Second-order perturbation theory made rigorous: a lower bound on the ⁶S° energy of As²⁸⁺

In As²⁸⁺, N = 5 electrons move around a fixed nucleus of charge Z = 33. In atomic units their nonrelativistic Hamiltonian is H = Σ h_i + Σ 1/r_ij, with h = −½∇² − Z/r and the second sum over the 10 pairs. We bound E, the lowest energy with total spin S = 5/2, orbital angular momentum L = 0 and odd parity, in the continuum and not just in a basis set. H conserves those and the z components of S and L, so we fix them all. States and levels of H always mean those of this sector. Working is shown rounded, but the final bounds have been verified in interval arithmetic from the exact integrals. Bounds on E are rounded outwards, and the windows between them come from the printed numbers. Some other working uses unrounded values, so its last digits may not match, and a number printed as zero may only be small.

Shells and pairs
The levels of h are −Z²/2n², which is −544.5 for the K shell (1s) and −136.125 for the L shell (2s and 2p). Call everything orthogonal to them external, or X. There h ≥ −Z²/18 = −60.50. All the spins are parallel, so the K shell holds at most one electron. The lowest occupation of the shells is KL⁴, with a one-electron energy of −Z² = −1089. Its only ⁶S° term comes from the configuration 1s 2s 2p³. Call it Φ. Here are the hydrogenic pair states ψ, with the mean number of pairs that Φ has in each. The last column is the squared norm of the part of ψ/r₁₂ in which both electrons are external.
pair | number | ⟨r₁₂⟩ | ⟨1/r₁₂⟩ | both external
1s2s ³S | 1 | 0.1897 | 6.202 | 1.08
1s2p ³P° | 3 | 0.1631 | 7.449 | 4.77
2s2p ³P° | 3 | 0.2699 | 4.383 | 1.73
2p² ³P | 3 | 0.2188 | 5.414 | 3.93

The upper bound
Summed over the pairs, the repulsion is 6.202 + 3·7.449 + 3·4.383 + 3·5.414 = 57.94, so the hydrogenic state has the energy −1031.06. With Z − q in place of Z in its orbitals, it has −(Z² − q²) + 1.756(Z − q). That is least at q = 0.878, and gives E ≤ −1031.83. Hydrogenic orbitals with the separate charges 32.9 for 1s, 32.1 for 2s and 31.3 for 2p, made orthogonal in order of n, give E ≤ −1032.32.

Floors under the other states
Bazley's inequality says that 1/r₁₂ ≥ Π(Π r₁₂ Π)⁻¹Π for any projector Π on pair states. For each pair we may choose Π according to where the other electrons are, since that commutes with everything that acts on the pair. Take Π to project on the KL or LL pair states, whichever makes the number of K electrons 1, and Π = 0 if neither does. The resulting Hamiltonian conserves the occupation of the shells. With one K electron, each pair within the K and L shells keeps a repulsion of 1/⟨r₁₂⟩. All other pairs keep nothing.

In KL³X, the K and L electrons must have spin 2. Of such terms, 1s 2s 2p² ⁵P keeps the least repulsion, 5.270 + 2·6.132 + 2·3.705 + 4.571 = 29.52. In the same way, each other occupation that occurs in the sector has a floor under its energy.
occupation | one-electron energy ≥ | lowest term | repulsion kept | floor
KL³X | −1013.38 | 1s 2s 2p² ⁵P | 29.52 | −983.86
KL²X² | −937.75 | 1s 2s 2p ⁴P° | 15.11 | −922.64
L⁴X | −605.00 | – | 0 | −605.00
L³X² | −529.38 | – | 0 | −529.38
Of the remaining occupations that symmetry doesn't rule out, KLX³ has the lowest floor, −856.85.
Φ itself keeps a repulsion of 48.50, for an energy of −1040.50. So far, then, E ≥ −1040.51.

Treating Φ exactly
We needn't give up any repulsion in Φ. Let μ = ⟨Φ|H|Φ⟩ = −1031.06, and let R = (H − μ)Φ be the residual. Divide the states orthogonal to Φ into parts, such that H is at least the operator that equals μ + g_c on part c, and let w_c be the squared norm of R in that part. For a state aΦ + Σ χ_c, completing the square in each χ_c gives
⟨H − μ + x⟩ ≥ x|a|² + Σ [2 Re(a⟨χ_c|R⟩) + (x + g_c)|χ_c|²] ≥ [x − Σ w_c/(x + g_c)]|a|².
So E ≥ μ − x whenever every x + g_c is positive and x ≥ Σ w_c/(x + g_c). This is the Feshbach–Schur, or Löwdin, bound. Each gap g_c is a floor less μ.

Since Φ is an eigenstate of Σ h_i, R is just the part of (Σ 1/r_ij)Φ that is orthogonal to Φ. Its weight in L³X² is 1.08 + 3·4.77 = 15.4. Its weight in KL³X can be estimated from the spherical mean Y(r) of the potential that an outer electron feels from the others. The external part of Y times its orbital has a squared norm of ⟨Y²⟩ less the part within K and L, which is 599.8 − 542.3 = 57.6 for 2s and 695.4 − 642.6 = 52.8 for 2p. That adds up to 216 over the outer electrons, and with exchange and the other moves it is 155. Its whole squared norm is the variance σ² = 190, and the lowest gap is g = 47.20. Temple's inequality would give x = σ²/g = 4.03. Our inequality with a single part needs x(x + 47.20) = 190, or x = 3.73. But not all of R lies at the lowest floor. With one part for each occupation, x = 3.26:
part | weight w | gap g | w/(x + g)
KL³X | 155 | 47.20 | 3.08
KL²X² | 17.0 | 108.4 | 0.15
L⁴X | 2.51 | 426.1 | 0.01
L³X² | 15.4 | 501.7 | 0.03

Step 1
We can divide a part further by the hydrogenic shell n of its external electrons, counting the continuum as n = ∞. Beyond shell n, each has h ≥ −Z²/2(n + 1)². At each step we try separating the next shell wherever we can, as far as n = 4 for one external electron and n = 3 for two.

Fixing the angular momentum l of a lone external electron fixes the parity of the others and limits their L, which can rule out their lowest term. In each part of KL³X that isn't yet divided by l, we try separating l = 0, the only l with any weight that would raise the floor.

The Hamiltonian H′ behind the floors discards D = H − H′ ≥ 0, whose mean in Φ is Δ = 57.94 − 48.50 = 9.44. With P = |Φ⟩⟨Φ|, our bound amounts to dropping (1 − P)D(1 − P). If we drop (1 − τP)D(1 − τP) instead, R is multiplied by τ, and Φ loses (1 − τ)²Δ. Writing s = Σ w_c/(x + g_c), the condition becomes x ≥ (1 − τ)²Δ + τ²s, which at the best τ is x ≥ sΔ/(s + Δ).

Of the five divisions that we try, we list the best two.
try | x falls by
separate n = 3 in KL³X | 0.64
separate n = 3 in KL²X² | 0.03
use the discarded repulsion | 0.81
So we use the discarded repulsion. Then x = 2.45, with s = 3.32.

Step 2
try | x falls by
separate n = 3 in KL³X | 0.39
separate l = 0 in KL³X | 0.02
separate n = 3 in KL²X² | 0.02
separate n = 3 in L⁴X | 0.00
separate n = 3 in L³X² | 0.00
So we separate n = 3 in KL³X. Then x = 2.07, with:
part | weight w | gap g | w/(x + g)
KL³X with n = 3 for X | 57.5 | 47.20 | 1.17
KL³X with n ≥ 4 for X | 97.8 | 73.67 | 1.29

Step 3
The floors don't need any repulsion in Φ. So where Π would put a pair's electron back in the L shell to make KL⁴, we can instead project on pairs with that electron in shell n = 3. The largest eigenvalue of r₁₂ is under 13.62/Z with a K partner and 16.81/Z with an L partner, so that shell's floor in KL³X rises by 33(1/13.62 + 3/16.81) = 8.31. But Φ then keeps no repulsion, so Δ grows to 57.94.

Of the six divisions that we try, we list the best three.
try | x falls by
separate l = 0 in KL³X with n = 3 for X | 0.01
separate n = 4 in KL³X | 0.09
separate n = 3 in KL²X² | 0.02
let the n = 3 electron of KL³X feel the repulsion | −0.30
So we separate n = 4 in KL³X. Then x = 1.98, with:
part | weight w | gap g | w/(x + g)
KL³X with n = 4 for X | 15.8 | 73.67 | 0.21
KL³X with n ≥ 5 for X | 82.0 | 85.92 | 0.93

Step 4
Of the six divisions that we try, we list the best three.
try | x falls by
separate l = 0 in KL³X with n = 3 for X | 0.01
separate l = 0 in KL³X with n ≥ 5 for X | 0.00
separate n = 3 in KL²X² | 0.02
let the n = 3 electron of KL³X feel the repulsion | −0.26
We keep a try only if it lowers x by at least 1.2%, before rounding. Here none does, so we stop.

The proof
Take x = 1.98. The lowest gap of any state is 47.20, so every x + g_c is positive, and Σ w_c/(x + g_c) = 57.483/49.182 + 15.798/75.651 + 81.956/87.902 + 16.987/110.40 + 2.5089/428.04 + 15.392/503.67 = 2.500. With Δ = 9.442, that makes sΔ/(s + Δ) = 1.977 ≤ x. So E ≥ μ − 1.98, with μ ≥ −1031.07.

Result
−1033.05 ≤ E ≤ −1032.32. The window of 0.73 is 1.3% of the hydrogenic state's repulsion, where Bazley's inequality alone left 8.19.